# A lower bound for every wave function made of electron pairs in fixed orbitals: 4 electrons in 4 orbitals of 1,2,4-triazole

1,2,4-triazole (C₂H₃N₃, SMILES c1nc[nH]n1, with its heavy atoms numbered from the left). Bond lengths in Å: N2–C3 1.31; C3–N4 1.35; C3–H7 1.07. We keep 4 electrons in 4 localized RHF/6-31G orbitals, and freeze the other 32. Filled in the mean field: 1 = σ(C3–H7), 2 = π(N2–C3). Empty: 3 = σ*(C3–H7), 4 = π*(N2–C3–N4).

H = Σ h_pq E_pq + ½ Σ (pq|rs) (E_pq E_rs − δ_qr E_ps), where E_pq = a†_p↑ a_q↑ + a†_p↓ a_q↓. It is defined by these rounded integrals, in units of 10 millihartree, with h_pq = h_qp and (pq|rs) = (qp|rs) = (rs|pq). Any others are zero.
h11 = −212, h22 = −161, h33 = −116, h44 = −130, h13 = −13, h24 = 10
(11|11) = 71, (11|22) = 33, (11|33) = 66, (11|44) = 41, (22|22) = 48, (22|33) = 32, (22|44) = 43, (33|33) = 66, (33|44) = 40, (44|44) = 47
(12|12) = 1, (13|13) = 16, (14|14) = 3, (23|23) = 1, (24|24) = 11, (34|34) = 2
(11|13) = 2, (11|24) = −9, (22|13) = 6, (22|24) = 6, (33|13) = −1, (33|24) = −8, (44|13) = 9, (44|24) = −2
(12|14) = −2, (12|23) = 1, (12|34) = −1, (13|24) = −3, (14|23) = −1, (14|34) = 2, (23|34) = −1

Proved bounds are rounded outwards, the gaps between them come from the printed numbers, and a number after “at most” is rounded up. Means, estimates and other approximate numbers below are rounded one at a time, so a list of them can miss its exact total in the last digit, and one that shows as zero may just be small.

Let E be the lowest energy of 4 electrons among states in which each of these orbitals is either empty or doubly occupied (seniority zero). They include perfect pairing, the antisymmetrized geminal power and pair coupled cluster in these orbitals, so a lower bound on E limits the expectation value of H in any of those wave functions.

## Pairs as hard-core bosons

Let b_p = a_p↓ a_p↑ and N_p = b_p†b_p, which is 0 or 1. The b of different orbitals commute, and b_p b_p† = 1 − N_p. On these states
H = Σ_p (2 h_pp + (pp|pp)) N_p + Σ_{p<q} (4 (pp|qq) − 2 K_pq) N_p N_q + Σ_{p<q} K_pq (b_p†b_q + b_q†b_p),
with K_pq = (pq|pq). Count departures from the mean-field state Φ by x_i = 1 − N_i for its filled orbitals and x_a = N_a for its empty ones. Then the first two sums are
D = −497 + 223 x1 + 144 x2 + 192 x3 + 95 x4 + 130 x1x2 − 232 x1x3 − 158 x1x4 − 126 x2x3 − 150 x2x4 + 156 x3x4

## A trial state

Moving a pair from i to a raises D by some Δ. If that were the only excitation, it would have the amplitude −t, with t = K/(Δ/2 + √(Δ²/4 + K²)), and would lower the energy by K t. These are the main ones.

| i → a | K | Δ | t | K t |
| --- | --- | --- | --- | --- |
| 1 → 3 | 16 | 183 | 0.087 | 1.39 |
| 1 → 4 | 3 | 160 | 0.019 | 0.06 |
| 2 → 3 | 1 | 210 | 0.0048 | 0.00 |
| 2 → 4 | 11 | 89 | 0.122 | 1.34 |

Tuning the amplitudes numerically for the lowest energy gives
ψ = exp(−0.09 b3†b1 − 0.02 b4†b1 − 0.12 b4†b2) Φ.
Summing exactly over its 5 configurations gives ⟨x⟩ ≈ (0.008, 0.014, 0.008, 0.015). D has the mean −494.20 and the hops −5.56, both rounded up, so E ≤ −499.76.

## A nearly linear bound on D

The squares will need a positive multiple of each x, so first get rid of most of D's products. They are large, but they are nearly those of the square of the total charge. With y_i = −x_i and y_a = x_a, the sum Σ y is zero, so we may subtract (Σ λ_p y_p)(Σ y). That takes λ_p + λ_q from the coefficient of each y_p y_q, and λ_p from that of x_p, as x² = x. If every y_p y_q had the same coefficient, taking each λ to be half of it would remove them all. In general we tune the λ numerically for the best final bound, together with the bounds on the products that remain. That tuning allows the square of any combination of the b, or of the b†, and not only the simpler squares in the next section. Tuning the λ, with general squares and nothing rounded, reaches a lower bound of about −499.78 (computed, not proved). With
λ = (94, 36, 90, 66),
D = −497 + 129 x1 + 108 x2 + 102 x3 + 29 x4 − 48 x1x3 + 2 x1x4 − 48 x2x4
Keep each positive product k_ia x_i x_a whose filled and empty orbitals are joined by a hop, and drop the other positive products. Bound each negative one by its own x, using x_p (1 − x_q) ≥ 0:
−48 x1x3 ≥ −48 x3, −48 x2x4 ≥ −48 x2
That leaves
D ≥ −497 + 129 x1 + 60 x2 + 54 x3 + 29 x4 + 2 x1x4

## Squares that vanish to first order

To first order in its amplitudes, a state like ψ is annihilated by B_i = b_i† + Σ_a t_ia b_a† and by B_a = b_a + Σ_i t_ia b_i. Subtract Σ z_p B_p†B_p from H. Subtract the square of b_i†b_a + t_ia too, with the weight k_ia, which uses up a kept product and costs k_ia t_ia². That removes the hop between i and a exactly if t_ia = K_ia/(z_i + z_a + k_ia). The squares of the B also contain z_p x_p + r_p (1 − x_p), where r_p = Σ_q z_q t_pq², which we round up, and the r are what lowers the bound. A hop c between two filled or two empty orbitals becomes a square when |c| (x_p + x_q) is added, so that is taken from the x too. The z should be as large as all this allows. Subtracting μ Σ y trades the filled orbitals' coefficients against the empty ones'. The numerically tuned value μ = −16 leaves room for
z = (112.6, 43.8, 69, 43.9)
B1 = b1† + (16/181.6) b3† + (3/158.5) b4†
B2 = b2† + (1/112.8) b3† + (11/87.7) b4†
B3 = b3 + (16/181.6) b1 + (1/112.8) b2
B4 = b4 + (3/158.5) b1 + (11/87.7) b2

The squares' cross terms also change the hops between two filled or two empty orbitals, to c = K_pq − Σ_s z_s t_ps t_qs. The table below adds up their unrounded sizes for each orbital, and rounds up. The c are about
0.84 for 1–2, 1.76 for 3–4

| orbital | coefficient of x, with μ | z | r | sizes of its leftover hops | what is left |
| --- | --- | --- | --- | --- | --- |
| 1 | 113 | 112.6 | 0.552 | 0.85 | 0.102 |
| 2 | 44 | 43.8 | 0.697 | 0.85 | 0.047 |
| 3 | 70 | 69 | 0.878 | 1.77 | 0.108 |
| 4 | 45 | 43.9 | 0.73 | 1.77 | 0.06 |

No leftover is negative. The terms k t² add up to at most 0.001. Hence E ≥ −497 − 0.552 − 0.697 − 0.878 − 0.73 − 0.001 = −499.858.

The lower bound is at most 0.10 below the upper bound. Evaluating each nonnegative part in ψ shows where that slack lies.

| part | slack |
| --- | --- |
| the squares for the filled orbitals | 0.01 |
| the squares for the empty orbitals | 0.01 |
| the squares for the leftover hops | 0.07 |
| the squares of the b_i†b_a + t | 0.00 |
| the products that were dropped or bounded | 0.00 |
| the leftover terms in x, and rounding | 0.01 |

## Putting the other hops to work

A hop K between two filled or two empty orbitals was paid for by the plain square of b_p + b_q or its adjoint, which doesn't vanish on ψ. Use the square of B_p + B_q instead. It pays for part of the main hops as well, and should win back up to about K Σ_s (t_ps + t_qs)².

| hop | K | estimated gain |
| --- | --- | --- |
| 1–2 | 1 | 0.03 |
| 3–4 | 2 | 0.06 |

Do this for 1–2 and 3–4. So subtract Σ Z_pq B_p†B_q, where the matrix Z has z on its diagonal and these K off it, and is positive definite. The amplitudes must now solve Σ_j Z_ij t_ja + Σ_b t_ib Z_ba + k_ia t_ia = K_ia, and r_p = Σ t_pq Z_qs t_sp. With μ = −15, take
z = (114.3, 45.4, 69.6, 44.4)
B1 = b1† + 0.0868 b3† + 0.0168 b4†
B2 = b2† + 0.0058 b3† + 0.1222 b4†
B3 = b3 + 0.0868 b1 + 0.0058 b2
B4 = b4 + 0.0168 b1 + 0.1222 b2

The squares' cross terms also change the hops between two filled or two empty orbitals, to c = K_pq − Z_pq − Σ t_ps Z_su t_uq. The table below adds up their unrounded sizes for each orbital, and rounds up. The c are about
−0.15 for 1–2, −0.21 for 3–4

| orbital | coefficient of x, with μ | z | r | sizes of its leftover hops | what is left |
| --- | --- | --- | --- | --- | --- |
| 1 | 114 | 114.3 | 0.543 | 0.15 | 0.093 |
| 2 | 45 | 45.4 | 0.669 | 0.15 | 0.119 |
| 3 | 69 | 69.6 | 0.864 | 0.21 | 0.054 |
| 4 | 44 | 44.4 | 0.715 | 0.21 | 0.105 |

No leftover is negative. Rounding the amplitudes leaves hops between filled and empty orbitals whose sizes add up to at most 0.011. The terms k t² add up to at most 0.001. Hence E ≥ −497 − 0.543 − 0.669 − 0.864 − 0.715 − 0.011 − 0.001 = −499.803.

The lower bound is at most 0.05 below the upper bound. Evaluating each nonnegative part in ψ shows where that slack lies.

| part | slack |
| --- | --- |
| the squares for the filled orbitals | 0.01 |
| the squares for the empty orbitals | 0.00 |
| the squares for the leftover hops | 0.01 |
| the squares of the b_i†b_a + t | 0.00 |
| the products that were dropped or bounded | 0.00 |
| the leftover terms in x, and rounding | 0.02 |
| rounding of the total and of the rows above | 0.01 |

## Testing a natural-orbital functional

Piris's functional PNOF7 prescribes the means of x_p x_q and b_p†b_q directly, without a wave function. Pair the orbitals as 1–3 and 2–4, and let φ_p = √(⟨x_p⟩(1 − ⟨x_p⟩)). The two orbitals of a pair are excited together, with ⟨b_i†b_a⟩ = −φ_i. Orbitals of different pairs are excited independently, and yet have ⟨b_p†b_q⟩ = −φ_p φ_q. With ⟨x⟩ = 0.008 and 0.016 for the pairs, which is near its minimum, and 0 for any other orbital, its energy is about −499.88. That is below the bound, so no paired state has these means, and some part of the proof must be negative for them.

| part | value for PNOF7 |
| --- | --- |
| the squares for the filled orbitals | −0.05 |
| the squares for the empty orbitals | −0.07 |
| the squares for the leftover hops | 0.02 |
| the squares of the b_i†b_a + t | 0.00 |
| the products that were dropped or bounded | 0.00 |
| the leftover terms in x, and rounding | 0.02 |

## Is the true ground state paired?

Now allow any state, and let E′ be the lowest energy of all. Diagonalizing numerically gives E′ ≈ −499.963. That is below the lower bound on E, which suggests that the answer is no, but isn't a proof.

H is small enough to diagonalize numerically, so we use the ground state and its energy to choose a short trial state, allowing up to six configurations and 20 determinants in all. For an upper bound, mix these configurations, where |2↑0↓⟩ means a†_1↑ a†_1↓ a†_2↑ a†_4↓ acting on the vacuum, and so on:
φ1 = |2200⟩
φ2 = |0220⟩
φ3 = |2002⟩
φ4 = |↑↑↓↓⟩ + |↑↓↑↓⟩ − 2|↑↓↓↑⟩ − 2|↓↑↑↓⟩ + |↓↑↓↑⟩ + |↓↓↑↑⟩
φ5 = |0202⟩
φ6 = |2↑0↓⟩ − |2↓0↑⟩
The determinant |2200⟩ has the energy −2·212 − 2·161 + 71 + 48 + 4·33 − 2·1 = −497. By the Slater–Condon rules, the lower triangle of ⟨φi|H + 497|φj⟩ is
φ1: 0
φ2: 16, 183
φ3: 11, 0, 89
φ4: 18, 12, 12, 1728
φ5: 3, 2, 1, −6, 160
φ6: 0, 0, −16, −18, 4, 102
Take ψ′ = 100 φ1 − 9 φ2 − 12 φ3 − φ4 − 2 φ5 − 2 φ6. Then ⟨ψ′|H + 497|ψ′⟩ = −29793 and ⟨ψ′|ψ′⟩ = 10249, so E′ ≤ −497 − 29793/10249 ≤ −499.90.

That is below the bound on E, so every paired wave function in these orbitals misses the true energy by at least 0.09.

## Result

So, rounding outwards, −499.81 ≤ E ≤ −499.76 is proved for this Hamiltonian. The window is 0.05 wide (about 0.50 millihartree), against the 2.76 by which the upper bound lies below the mean-field determinant. Diagonalizing in floating point gives E ≈ −499.77, which isn't part of the proof.

# The same method for 4 electrons in 4 orbitals of 1,2,4-triazole with its C3–H7 bond stretched to 1.65 Å

1,2,4-triazole (C₂H₃N₃, SMILES c1nc[nH]n1, with its heavy atoms numbered from the left), with its C3–H7 bond stretched from 1.07 to 1.65 Å. Bond lengths in Å: N2–C3 1.31; C3–N4 1.35. We keep 4 electrons in 4 localized RHF/6-31G orbitals, and freeze the other 32. Filled in the mean field: 1 = σ(C3–H7), 2 = π(N2–C3). Empty: 3 = σ*(C3–H7), 4 = π*(N2–C3–N4).

H = Σ h_pq E_pq + ½ Σ (pq|rs) (E_pq E_rs − δ_qr E_ps), where E_pq = a†_p↑ a_q↑ + a†_p↓ a_q↓. It is defined by these rounded integrals, in units of 10 millihartree, with h_pq = h_qp and (pq|rs) = (qp|rs) = (rs|pq). Any others are zero.
h11 = −170, h22 = −155, h33 = −129, h44 = −121, h13 = −17, h24 = 7
(11|11) = 55, (11|22) = 29, (11|33) = 54, (11|44) = 36, (22|22) = 48, (22|33) = 29, (22|44) = 42, (33|33) = 57, (33|44) = 35, (44|44) = 47
(12|12) = 1, (13|13) = 17, (14|14) = 3, (23|23) = 1, (24|24) = 11, (34|34) = 2
(11|13) = 3, (11|24) = −7, (22|13) = 7, (22|24) = 6, (33|13) = −1, (33|24) = −7, (44|13) = 11, (44|24) = −2
(12|14) = −2, (12|23) = 1, (12|34) = −1, (13|24) = −3, (14|23) = −1, (14|34) = 2, (23|34) = −1

Let E be the lowest energy of 4 electrons among states in which each of these orbitals is either empty or doubly occupied (seniority zero).

## Pairs as hard-core bosons

On these states
H = Σ_p (2 h_pp + (pp|pp)) N_p + Σ_{p<q} (4 (pp|qq) − 2 K_pq) N_p N_q + Σ_{p<q} K_pq (b_p†b_q + b_q†b_p),
with K_pq = (pq|pq). Count departures from the mean-field state Φ by x_i = 1 − N_i for its filled orbitals and x_a = N_a for its empty ones. Then the first two sums are
D = −433 + 171 x1 + 148 x2 + 95 x3 + 89 x4 + 114 x1x2 − 182 x1x3 − 138 x1x4 − 114 x2x3 − 146 x2x4 + 136 x3x4

## A trial state

| i → a | K | Δ | t | K t |
| --- | --- | --- | --- | --- |
| 1 → 3 | 17 | 84 | 0.1947 | 3.31 |
| 1 → 4 | 3 | 122 | 0.0246 | 0.07 |
| 2 → 3 | 1 | 129 | 0.008 | 0.01 |
| 2 → 4 | 11 | 91 | 0.119 | 1.31 |

Tuning the amplitudes numerically for the lowest energy gives
ψ = exp(−0.19 b3†b1 − 0.02 b4†b1 − 0.12 b4†b2) Φ.
Summing exactly over its 5 configurations gives ⟨x⟩ ≈ (0.035, 0.014, 0.035, 0.015). D has the mean −428.73 and the hops −8.93, both rounded up, so E ≤ −437.66.

## A nearly linear bound on D

With y_i = −x_i and y_a = x_a, the sum Σ y is zero, so we may subtract (Σ λ_p y_p)(Σ y). Tuning the λ, with general squares and nothing rounded, reaches a lower bound of about −437.72 (computed, not proved). With
λ = (73, 43, 71, 65),
D = −433 + 98 x1 + 105 x2 + 24 x3 + 24 x4 − 2 x1x2 − 38 x1x3 − 38 x2x4
Drop the positive products. Bound each negative one by its own x, using x_p (1 − x_q) ≥ 0:
−2 x1x2 ≥ −2 x2, −38 x1x3 ≥ −9 x1 − 29 x3, −38 x2x4 ≥ −29 x2 − 9 x4
That leaves
D ≥ −433 + 89 x1 + 74 x2 − 5 x3 + 15 x4

## Squares that vanish to first order

Subtract Σ z_p B_p†B_p from H. That removes the hop between i and a exactly if t_ia = K_ia/(z_i + z_a). The numerically tuned value μ = −39 leaves room for
z = (50.6, 35.1, 34.3, 52.9)
B1 = b1† + (17/84.9) b3† + (3/103.5) b4†
B2 = b2† + (1/69.4) b3† + (11/88) b4†
B3 = b3 + (17/84.9) b1 + (1/69.4) b2
B4 = b4 + (3/103.5) b1 + (11/88) b2

The squares' cross terms also change the hops between two filled or two empty orbitals, to c = K_pq − Σ_s z_s t_ps t_qs. The table below adds up their unrounded sizes for each orbital, and rounds up. The c are about
0.71 for 1–2, 1.64 for 3–4

| orbital | coefficient of x, with μ | z | r | sizes of its leftover hops | what is left |
| --- | --- | --- | --- | --- | --- |
| 1 | 50 | 50.6 | 1.42 | 0.71 | 0.11 |
| 2 | 35 | 35.1 | 0.834 | 0.71 | 0.024 |
| 3 | 34 | 34.3 | 2.037 | 1.65 | 0.087 |
| 4 | 54 | 52.9 | 0.591 | 1.65 | 0.041 |

No leftover is negative. Hence E ≥ −433 − 1.42 − 0.834 − 2.037 − 0.591 = −437.882.

The lower bound is at most 0.23 below the upper bound.

| part | slack |
| --- | --- |
| the squares for the filled orbitals | 0.02 |
| the squares for the empty orbitals | 0.02 |
| the squares for the leftover hops | 0.13 |
| the products that were dropped or bounded | 0.03 |
| the leftover terms in x, and rounding | 0.01 |
| rounding of the total and of the rows above | 0.02 |

## Putting the other hops to work

A hop K between two filled or two empty orbitals was paid for by the plain square of b_p + b_q or its adjoint, which doesn't vanish on ψ. Use the square of B_p + B_q instead.

| hop | K | estimated gain |
| --- | --- | --- |
| 1–2 | 1 | 0.07 |
| 3–4 | 2 | 0.14 |

Do this for 1–2 and 3–4. So subtract Σ Z_pq B_p†B_q, where the matrix Z has z on its diagonal and these K off it, and is positive definite. The amplitudes must now solve Σ_j Z_ij t_ja + Σ_b t_ib Z_ba = K_ia, and r_p = Σ t_pq Z_qs t_sp. With μ = −39, take
z = (51.1, 35.5, 35.6, 54.2)
B1 = b1† + 0.1954 b3† + 0.0236 b4†
B2 = b2† + 0.0079 b3† + 0.1222 b4†
B3 = b3 + 0.1954 b1 + 0.0079 b2
B4 = b4 + 0.0236 b1 + 0.1222 b2

The squares' cross terms also change the hops between two filled or two empty orbitals, to c = K_pq − Z_pq − Σ t_ps Z_su t_uq. The table below adds up their unrounded sizes for each orbital, and rounds up. The c are about
−0.26 for 1–2, −0.29 for 3–4

| orbital | coefficient of x, with μ | z | r | sizes of its leftover hops | what is left |
| --- | --- | --- | --- | --- | --- |
| 1 | 50 | 51.1 | 1.408 | 0.26 | 0.048 |
| 2 | 35 | 35.5 | 0.816 | 0.26 | 0.056 |
| 3 | 34 | 35.6 | 1.957 | 0.3 | 0.057 |
| 4 | 54 | 54.2 | 0.565 | 0.3 | 0.065 |

No leftover is negative. Rounding the amplitudes leaves hops between filled and empty orbitals whose sizes add up to at most 0.008. Hence E ≥ −433 − 1.408 − 0.816 − 1.957 − 0.565 − 0.008 = −437.754.

The lower bound is at most 0.10 below the upper bound.

| part | slack |
| --- | --- |
| the squares for the filled orbitals | 0.01 |
| the squares for the empty orbitals | 0.01 |
| the squares for the leftover hops | 0.02 |
| the products that were dropped or bounded | 0.03 |
| the leftover terms in x, and rounding | 0.01 |
| rounding of the total and of the rows above | 0.02 |

## Testing a natural-orbital functional

Piris's functional PNOF7 prescribes the means of x_p x_q and b_p†b_q directly, without a wave function. Pair the orbitals as 1–3 and 2–4, and let φ_p = √(⟨x_p⟩(1 − ⟨x_p⟩)). With ⟨x⟩ = 0.04 and 0.018 for the pairs, which is near its minimum, and 0 for any other orbital, its energy is about −437.96. That is below the bound, so no paired state has these means, and some part of the proof must be negative for them.

| part | value for PNOF7 |
| --- | --- |
| the squares for the filled orbitals | −0.12 |
| the squares for the empty orbitals | −0.19 |
| the squares for the leftover hops | 0.06 |
| the products that were dropped or bounded | 0.03 |
| the leftover terms in x, and rounding | 0.02 |
| rounding of the total and of the rows above | −0.01 |

## Is the true ground state paired?

Now allow any state, and let E′ be the lowest energy of all. Diagonalizing numerically gives E′ ≈ −438.011. That is below the lower bound on E, which suggests that the answer is no, but isn't a proof.

H is small enough to diagonalize numerically, so we use the ground state and its energy to choose a short trial state, allowing up to six configurations and 20 determinants in all. For an upper bound, mix these configurations, where |2↑0↓⟩ means a†_1↑ a†_1↓ a†_2↑ a†_4↓ acting on the vacuum, and so on:
φ1 = |2200⟩
φ2 = |0220⟩
φ3 = |2002⟩
φ4 = |↑↓↑↓⟩ − |↑↓↓↑⟩ − |↓↑↑↓⟩ + |↓↑↓↑⟩
φ5 = |2↑0↓⟩ − |2↓0↑⟩
φ6 = |0022⟩
The determinant |2200⟩ has the energy −2·170 − 2·155 + 55 + 48 + 4·29 − 2·1 = −433. By the Slater–Condon rules, the lower triangle of ⟨φi|H + 433|φj⟩ is
φ1: 0
φ2: 17, 84
φ3: 11, 0, 91
φ4: 8, 2, 2, 280
φ5: 2, 0, −14, −8, 102
φ6: 0, 11, 17, 8, 0, 173
Take ψ′ = 50 φ1 − 10 φ2 − 6 φ3 − φ4 − 2 φ5 + φ6. Then ⟨ψ′|H + 433|ψ′⟩ = −13007 and ⟨ψ′|ψ′⟩ = 2649, so E′ ≤ −433 − 13007/2649 ≤ −437.91.

That is below the bound on E, so every paired wave function in these orbitals misses the true energy by at least 0.15.

## Result

So, rounding outwards, −437.76 ≤ E ≤ −437.66 is proved for this Hamiltonian. The window is 0.10 wide (about 1.0 millihartree), against the 4.66 by which the upper bound lies below the mean-field determinant. Diagonalizing in floating point gives E ≈ −437.67, which isn't part of the proof.

# The same method for 4 electrons in 4 orbitals of 1,2,4-triazole with its C3–H7 bond stretched to 2.30 Å

1,2,4-triazole (C₂H₃N₃, SMILES c1nc[nH]n1, with its heavy atoms numbered from the left), with its C3–H7 bond stretched from 1.07 to 2.30 Å. Bond lengths in Å: N2–C3 1.31; C3–N4 1.35. We keep 4 electrons in 4 localized RHF/6-31G orbitals, and freeze the other 32. Filled in the mean field: 1 = σ(C3–H7), 2 = π(N2–C3). Empty: 3 = σ*(C3–H7), 4 = π*(N2–C3–N4).

H = Σ h_pq E_pq + ½ Σ (pq|rs) (E_pq E_rs − δ_qr E_ps), where E_pq = a†_p↑ a_q↑ + a†_p↓ a_q↓. It is defined by these rounded integrals, in units of 10 millihartree, with h_pq = h_qp and (pq|rs) = (qp|rs) = (rs|pq). Any others are zero.
h11 = −146, h22 = −151, h33 = −125, h44 = −115, h13 = −20, h24 = 5
(11|11) = 46, (11|22) = 27, (11|33) = 46, (11|44) = 33, (22|22) = 48, (22|33) = 27, (22|44) = 42, (33|33) = 49, (33|44) = 32, (44|44) = 47
(12|12) = 1, (13|13) = 18, (14|14) = 2, (23|23) = 1, (24|24) = 11, (34|34) = 2
(11|13) = 4, (11|24) = −6, (22|13) = 8, (22|24) = 6, (33|13) = −1, (33|24) = −6, (44|13) = 12, (44|24) = −2
(12|14) = −1, (12|23) = 1, (12|34) = −1, (13|24) = −4, (14|23) = −1, (14|34) = 2, (23|34) = −1

Let E be the lowest energy of 4 electrons among states in which each of these orbitals is either empty or doubly occupied (seniority zero).

## Pairs as hard-core bosons

On these states
H = Σ_p (2 h_pp + (pp|pp)) N_p + Σ_{p<q} (4 (pp|qq) − 2 K_pq) N_p N_q + Σ_{p<q} K_pq (b_p†b_q + b_q†b_p),
with K_pq = (pq|pq). Count departures from the mean-field state Φ by x_i = 1 − N_i for its filled orbitals and x_a = N_a for its empty ones. Then the first two sums are
D = −394 + 140 x1 + 148 x2 + 53 x3 + 91 x4 + 106 x1x2 − 148 x1x3 − 128 x1x4 − 106 x2x3 − 146 x2x4 + 124 x3x4

## A trial state

| i → a | K | Δ | t | K t |
| --- | --- | --- | --- | --- |
| 1 → 3 | 18 | 45 | 0.3508 | 6.31 |
| 1 → 4 | 2 | 103 | 0.019 | 0.04 |
| 2 → 3 | 1 | 95 | 0.011 | 0.01 |
| 2 → 4 | 11 | 93 | 0.1167 | 1.28 |

Tuning the amplitudes numerically for the lowest energy gives
ψ = exp(−0.35 b3†b1 − 0.01 b4†b1 − 0.12 b4†b2) Φ.
Summing exactly over its 5 configurations gives ⟨x⟩ ≈ (0.109, 0.014, 0.109, 0.014). D has the mean −387.766 and the hops −13.847, both rounded up, so E ≤ −401.61.

## A nearly linear bound on D

With y_i = −x_i and y_a = x_a, the sum Σ y is zero, so we may subtract (Σ λ_p y_p)(Σ y). Tuning the λ, with general squares and nothing rounded, reaches a lower bound of about −401.67 (computed, not proved). With
λ = (60, 48, 58, 68),
D = −394 + 80 x1 + 100 x2 − 5 x3 + 23 x4 − 2 x1x2 − 30 x1x3 − 30 x2x4 − 2 x3x4
Drop the positive products. Bound each negative one by its own x, using x_p (1 − x_q) ≥ 0:
−2 x1x2 ≥ −2 x2, −30 x1x3 ≥ −7 x1 − 23 x3, −30 x2x4 ≥ −23 x2 − 7 x4, −2 x3x4 ≥ −2 x4
That leaves
D ≥ −394 + 73 x1 + 75 x2 − 28 x3 + 14 x4

## Squares that vanish to first order

Subtract Σ z_p B_p†B_p from H. That removes the hop between i and a exactly if t_ia = K_ia/(z_i + z_a). The numerically tuned value μ = −51 leaves room for
z = (24.6, 24.3, 24.5, 63.6)
B1 = b1† + (18/49.1) b3† + (2/88.2) b4†
B2 = b2† + (1/48.8) b3† + (11/87.9) b4†
B3 = b3 + (18/49.1) b1 + (1/48.8) b2
B4 = b4 + (2/88.2) b1 + (11/87.9) b2

The squares' cross terms also change the hops between two filled or two empty orbitals, to c = K_pq − Σ_s z_s t_ps t_qs. The table below adds up their unrounded sizes for each orbital, and rounds up. The c are about
0.64 for 1–2, 1.73 for 3–4

| orbital | coefficient of x, with μ | z | r | sizes of its leftover hops | what is left |
| --- | --- | --- | --- | --- | --- |
| 1 | 22 | 24.6 | 3.326 | 0.64 | 0.086 |
| 2 | 24 | 24.3 | 1.007 | 0.64 | 0.067 |
| 3 | 23 | 24.5 | 3.317 | 1.74 | 0.077 |
| 4 | 65 | 63.6 | 0.394 | 1.74 | 0.054 |

No leftover is negative. Hence E ≥ −394 − 3.326 − 1.007 − 3.317 − 0.394 = −402.044.

The lower bound is at most 0.44 below the upper bound.

| part | slack |
| --- | --- |
| the squares for the filled orbitals | 0.02 |
| the squares for the empty orbitals | 0.03 |
| the squares for the leftover hops | 0.30 |
| the products that were dropped or bounded | 0.05 |
| the leftover terms in x, and rounding | 0.02 |
| rounding of the total and of the rows above | 0.02 |

## Putting the other hops to work

A hop K between two filled or two empty orbitals was paid for by the plain square of b_p + b_q or its adjoint, which doesn't vanish on ψ. Use the square of B_p + B_q instead.

| hop | K | estimated gain |
| --- | --- | --- |
| 1–2 | 1 | 0.17 |
| 3–4 | 2 | 0.35 |

Do this for 1–2 and 3–4. So subtract Σ Z_pq B_p†B_q, where the matrix Z has z on its diagonal and these K off it, and is positive definite. The amplitudes must now solve Σ_j Z_ij t_ja + Σ_b t_ib Z_ba = K_ia, and r_p = Σ t_pq Z_qs t_sp. With μ = −50, take
z = (25.8, 25.6, 25, 64.1)
B1 = b1† + 0.3537 b3† + 0.013 b4†
B2 = b2† + 0.0079 b3† + 0.1223 b4†
B3 = b3 + 0.3537 b1 + 0.0079 b2
B4 = b4 + 0.013 b1 + 0.1223 b2

The squares' cross terms also change the hops between two filled or two empty orbitals, to c = K_pq − Z_pq − Σ t_ps Z_su t_uq. The table below adds up their unrounded sizes for each orbital, and rounds up. The c are about
−0.26 for 1–2, −0.19 for 3–4

| orbital | coefficient of x, with μ | z | r | sizes of its leftover hops | what is left |
| --- | --- | --- | --- | --- | --- |
| 1 | 23 | 25.8 | 3.157 | 0.26 | 0.097 |
| 2 | 25 | 25.6 | 0.965 | 0.26 | 0.105 |
| 3 | 22 | 25 | 3.235 | 0.19 | 0.045 |
| 4 | 64 | 64.1 | 0.391 | 0.19 | 0.101 |

No leftover is negative. Rounding the amplitudes leaves hops between filled and empty orbitals whose sizes add up to at most 0.007. Hence E ≥ −394 − 3.157 − 0.965 − 3.235 − 0.391 − 0.007 = −401.755.

The lower bound is at most 0.15 below the upper bound.

| part | slack |
| --- | --- |
| the squares for the filled orbitals | 0.00 |
| the squares for the empty orbitals | 0.00 |
| the squares for the leftover hops | 0.05 |
| the products that were dropped or bounded | 0.05 |
| the leftover terms in x, and rounding | 0.03 |
| rounding of the total and of the rows above | 0.02 |

## Testing a natural-orbital functional

Piris's functional PNOF7 prescribes the means of x_p x_q and b_p†b_q directly, without a wave function. Pair the orbitals as 1–3 and 2–4, and let φ_p = √(⟨x_p⟩(1 − ⟨x_p⟩)). With ⟨x⟩ = 0.117 and 0.018 for the pairs, which is near its minimum, and 0 for any other orbital, its energy is about −402.08. That is below the bound, so no paired state has these means, and some part of the proof must be negative for them.

| part | value for PNOF7 |
| --- | --- |
| the squares for the filled orbitals | −0.18 |
| the squares for the empty orbitals | −0.34 |
| the squares for the leftover hops | 0.10 |
| the products that were dropped or bounded | 0.06 |
| the leftover terms in x, and rounding | 0.03 |

## Is the true ground state paired?

Now allow any state, and let E′ be the lowest energy of all. Diagonalizing numerically gives E′ ≈ −402.015. That is below the lower bound on E, which suggests that the answer is no, but isn't a proof.

H is small enough to diagonalize numerically, so we use the ground state and its energy to choose a short trial state, allowing up to six configurations and 20 determinants in all. For an upper bound, mix these configurations, where |↑2↓0⟩ means a†_1↑ a†_2↑ a†_2↓ a†_3↓ acting on the vacuum, and so on:
φ1 = |2200⟩
φ2 = |0220⟩
φ3 = |2002⟩
φ4 = |↑↓↑↓⟩ − |↑↓↓↑⟩ − |↓↑↑↓⟩ + |↓↑↓↑⟩
φ5 = |0022⟩
φ6 = |↑2↓0⟩ − |↓2↑0⟩
The determinant |2200⟩ has the energy −2·146 − 2·151 + 46 + 48 + 4·27 − 2·1 = −394. By the Slater–Condon rules, the lower triangle of ⟨φi|H + 394|φj⟩ is
φ1: 0
φ2: 18, 45
φ3: 11, 0, 93
φ4: 10, 4, 4, 204
φ5: 0, 11, 18, 10, 134
φ6: −2, −12, 0, 0, 0, 78
Take ψ′ = 50 φ1 − 18 φ2 − 6 φ3 − 2 φ4 + 2 φ5 − φ6. Then ⟨ψ′|H + 394|ψ′⟩ = −22794 and ⟨ψ′|ψ′⟩ = 2882, so E′ ≤ −394 − 22794/2882 ≤ −401.90.

That is below the bound on E, so every paired wave function in these orbitals misses the true energy by at least 0.14.

## Result

So, rounding outwards, −401.76 ≤ E ≤ −401.61 is proved for this Hamiltonian. The window is 0.15 wide (about 1.5 millihartree), against the 7.61 by which the upper bound lies below the mean-field determinant. Diagonalizing in floating point gives E ≈ −401.62, which isn't part of the proof.